Two-electron density-matrix bounds for quartet GaC at 4 Å, (7e, 8o)

The bond is stretched from 2.00 to 4 Å. H is the Coulomb Hamiltonian of 7 electrons in the 8 natural orbitals of a ⁴A₂ CASSCF/def2-SVP solution, with 15 inner orbitals (8 a₁, 1 a₂, 3 b₁, 3 b₂) kept full. This finite model is defined by its integrals in double precision, and its lower bounds say nothing about the continuum.

Orbitals (C2v labels):
1 (a₁): C 2sσ
2 (a₁): Ga 4sσ
3 (a₁): Ga 4pσ
4 (b₁), 5 (b₂): C 2pπ
6 (a₁): C 2pσ
7 (b₁), 8 (b₂): Ga 4pπ

The determinant Φ with occupations |22111000⟩ and unpaired spins up lies at −1960.6158 hartree. E is H's lowest quartet eigenvalue, in millihartree (mEh) from there, and −E will be called the correlation energy. How closely does each positivity condition bound E, and what does it forbid?

Energy bounds are rounded outwards (lower ones down, upper ones up). The gaps and percentages that follow come from the printed numbers, and are rounded down where marked ≥.

⟨H⟩ is linear in the one- and two-electron density matrices (the moments), so its minimum under conditions that every state obeys is a lower bound, here certified in interval arithmetic. The minimizing moments are called the optimum. With annihilators a, occupations n = a†a and their total N, ⟨B†B⟩ ≥ 0 for any linear combination B of monomials aa (D), a†a† (Q) or a†a (G). For aaa (T1) or a†aa (T2), the three-electron terms cancel in ⟨B†B + BB†⟩ ≥ 0. With S_z = S = 3/2, the sum rules are ⟨X(N↑ − 5)⟩ = ⟨X(N↓ − 2)⟩ = ⟨XS₊⟩ = 0 for X = 1 or a†a. They fix 10 ↑↑, 10 ↑↓ and 1 ↓↓ electron pairs, and 3, 18 and 15 hole pairs. The 876 distinct moments fill blocks of these sizes.
operators | A₁ | A₂ | B₁ | B₂
D, Q, ΔS_z = 0 | 24 | 8 | 16 | 16
D, Q, ΔS_z = ±1 | 8 | 4 | 8 | 8
G, ΔS_z = 0 | 48 | 16 | 32 | 32
G, ΔS_z = ±1 | 24 | 8 | 16 | 16
T1, ΔS_z = ±1/2 | 64 | 48 | 56 | 56
T1, ΔS_z = ±3/2 | 12 | 16 | 14 | 14
T2, ΔS_z = ±1/2 | 224 | 144 | 184 | 184
T2, ΔS_z = ±3/2 | 64 | 48 | 56 | 56

H couples Φ by V = 115 mEh to a function with occupations |02111200⟩ that lies Δ = 806 above it, so those two alone reach about Δ/2 − √(V² + Δ²/4) = −16. Full CI (352 ⁴A₂ functions) gives a state Ψ with the leading weights |22111000⟩ 0.938, |02111200⟩ 0.019, |20111020⟩ 0.017, |20111002⟩ 0.017, |12111100⟩ 0.0025, |02211100⟩ 0.0012 and occupations 1.953, 1.926, 0.999, 0.999, 0.999, 0.047, 0.037, 0.037. Ψ proves E ≤ −42.5013 and is numerically exact, so a lower bound's gap to that is its own slack. Among cheaper upper bounds, CISD (83 functions) gives −41.27, CISDT (220 functions) gives −41.37 and CISDTQ (330 functions) gives −42.5004, with excitations counted by orbital occupations.

In the ladder, Pauli caps each spin orbital at one electron. An eigenvalue is the least value of a condition's mean square over B with coefficients of norm 1, and the last column has those below −10⁻⁵ of the next two conditions, at each optimum.
conditions | E ≥ | gap | gap over −E | seconds | eigenvalues
D | −3265 | 3222.4987 | 7582% | 0.4 | Q −2.5, G −10
D+Pauli | −2453 | 2410.4987 | 5672% | 0.4 | Q −1.0, G −4.5
DQ | −1102 | 1059.4987 | 2493% | 0.4 | G −1.4, T1 −0.35
DG | −53.53 | 11.0287 | 26% | 0.5 | Q −0.024, T1 −0.029
DQG | −44.439 | 1.9377 | 4.6% | 0.6 | T1 −0.0065, T2 −0.018
DQG+T1 | −42.926 | 0.4247 | 1.0% | 1.2 | T2 −0.0049
DQG+T2 | −42.5290 | 0.0277 | 0.065% | 8.0 | T1 −0.00006
DQG+T1+T2 | −42.5222 | 0.0209 | 0.049% | 8.5 | –

D alone lets orbital 2 [Ga 4sσ] hold 3.44 electrons, and Pauli closes 25% of the D gap.

The D+Pauli optimum violates Q, for example on orbitals 1 [C 2sσ] and 6 [C 2pσ]. For B = a†₁↑a†₆↑, B†B = (1−n₁↑)(1−n₆↑) = 1 − n₁↑ − n₆↑ + n₁↑n₆↑ has the rounded mean 0.000 in Ψ, but −0.946 in that optimum. In all, Q closes 56% of the D+Pauli gap. Imposing this inequality alone gives E ≥ −2395, or 4.3% of the gain from Q. All of Q on these 2 orbitals gives E ≥ −2140, or 23% of that gain.

The DQ optimum violates G, for example on orbitals 1 [C 2sσ] and 2 [Ga 4sσ]. For B = a†₂↑a₁↓, B†B = n₁↓(1−n₂↑) = n₁↓ − n₁↓n₂↑ has the mean 0.035 in Ψ, but −0.905 in that optimum. In all, G closes 99.8% of the DQ gap. Imposing this inequality alone gives E ≥ −1096, or 0.6% of the gain from G. All of G on these 2 orbitals gives E ≥ −1088, or 1.3% of that gain.

The DG optimum violates Q, for example on orbitals 1 [C 2sσ] and 6 [C 2pσ]. For B = a†₁↓a†₆↑, B†B = (1−n₁↓)(1−n₆↑) = 1 − n₁↓ − n₆↑ + n₁↓n₆↑ has the rounded mean 0.000 in Ψ, but −0.011 in that optimum. In all, Q closes 82% of the DG gap. Imposing this inequality alone gives E ≥ −53.48, or 0.5% of the gain from Q. All of Q on these 2 orbitals gives E ≥ −53.39, or 1.5% of that gain.

The DQG optimum violates T1, for example on orbitals 2 [Ga 4sσ] and 7, 8 [Ga 4pπ]. For B = a₈↑a₇↑a₂↓ (braces are anticommutators), {B†, B} = n₂↓n₇↑n₈↑ + (1−n₂↓)(1−n₇↑)(1−n₈↑) = 1 − n₂↓ − n₇↑ − n₈↑ + n₂↓n₇↑ + n₂↓n₈↑ + n₇↑n₈↑ has the mean 0.001 in Ψ, but −0.002 in that optimum. In all, T1 closes 78% of the DQG gap. Imposing this inequality alone gives E ≥ −44.425, or 0.9% of the gain from T1. All of T1 on these 3 orbitals gives E ≥ −44.346, or 6.1% of that gain.

The DQG optimum violates T2, for example on orbitals 2 [Ga 4sσ] and 7, 8 [Ga 4pπ]. Take B₁ = a†₂↓a₈↑a₇↓ and B₂ = a†₈↓a₇↓a₂↑.
rounded mean of | Ψ | DQG
{B₁†, B₁} = (1−n₂↓)n₇↓n₈↑ + n₂↓(1−n₇↓)(1−n₈↑) = n₂↓ − n₂↓n₇↓ − n₂↓n₈↑ + n₇↓n₈↑ | 0.962 | 0.948
{B₂†, B₂} = n₂↑n₇↓(1−n₈↓) + (1−n₂↑)(1−n₇↓)n₈↓ | 0.018 | 0.016
{B₁†, B₂} = [n₇↓ + (1−n₇↓)]a†₈↑a†₈↓a₂↓a₂↑ = a†₈↑a†₈↓a₂↓a₂↑ | −0.131 | −0.137
In the last column the cross term's size exceeds the Cauchy–Schwarz limit √(0.948×0.016) = 0.123. For B = B₁ + 6B₂, ⟨B†B + BB†⟩ = 0.948 + 36×0.016 − 12×0.137 = −0.120, against 0.038 in Ψ. In all, T2 closes 99% of the DQG gap. Imposing this 2×2 block alone gives E ≥ −44.386, or 2.8% of the gain from T2. All of T2 on these 3 orbitals gives E ≥ −44.180, or 14% of that gain.

The DQG+T1 optimum violates T2, for example on orbitals 7, 8 [Ga 4pπ]. For B = a†₈↓a₈↑a₇↓, {B†, B} = n₇↓n₈↑(1−n₈↓) + (1−n₇↓)(1−n₈↑)n₈↓ = n₈↓ + n₇↓n₈↑ − n₇↓n₈↓ − n₈↑n₈↓ has the rounded mean 0.0000 in Ψ, but −0.0009 in that optimum. In all, T2 closes 95% of the DQG+T1 gap. Imposing this inequality alone gives E ≥ −42.910, or 4.0% of the gain from T2. All of T2 on these 2 orbitals gives E ≥ −42.897, or 7.2% of that gain.

The optima's moments, here and above, are uncertified. In this selection, n with no arrow counts both spins, and S is an orbital's spin.
rounded mean of | Ψ | DQG+T1+T2 | DQG+T1 | DQG | DQ
n₁ | 1.953 | 1.953 | 1.951 | 1.939 | 1.122
n₂ | 1.926 | 1.926 | 1.925 | 1.913 | 1.044
n₃ | 0.999 | 0.999 | 0.995 | 0.966 | 0.814
n₄, n₅ | 0.999 | 0.999 | 0.998 | 0.989 | 0.772
n₆ | 0.047 | 0.048 | 0.055 | 0.095 | 0.852
n₇, n₈ | 0.037 | 0.037 | 0.039 | 0.055 | 0.812
a†₆↑a†₆↓a₁↓a₁↑ | −0.140 | −0.140 | −0.139 | −0.135 | 0.022
a†₇↑a†₇↓a₂↓a₂↑ | −0.131 | −0.131 | −0.131 | −0.137 | −0.013
a†₈↑a†₈↓a₇↓a₇↑ | 0.018 | 0.018 | 0.018 | 0.020 | 0.003
S₄·S₅ | 0.250 | 0.250 | 0.249 | 0.244 | 0.024
S₃·S₄ | 0.247 | 0.247 | 0.245 | 0.227 | 0.052

So −42.5222 ≤ E ≤ −42.5013. CISD provably holds at least 41.27/44.439 ≥ 92.8% of the correlation energy by DQG, and 41.27/42.5222 ≥ 97.0% by DQG+T1+T2.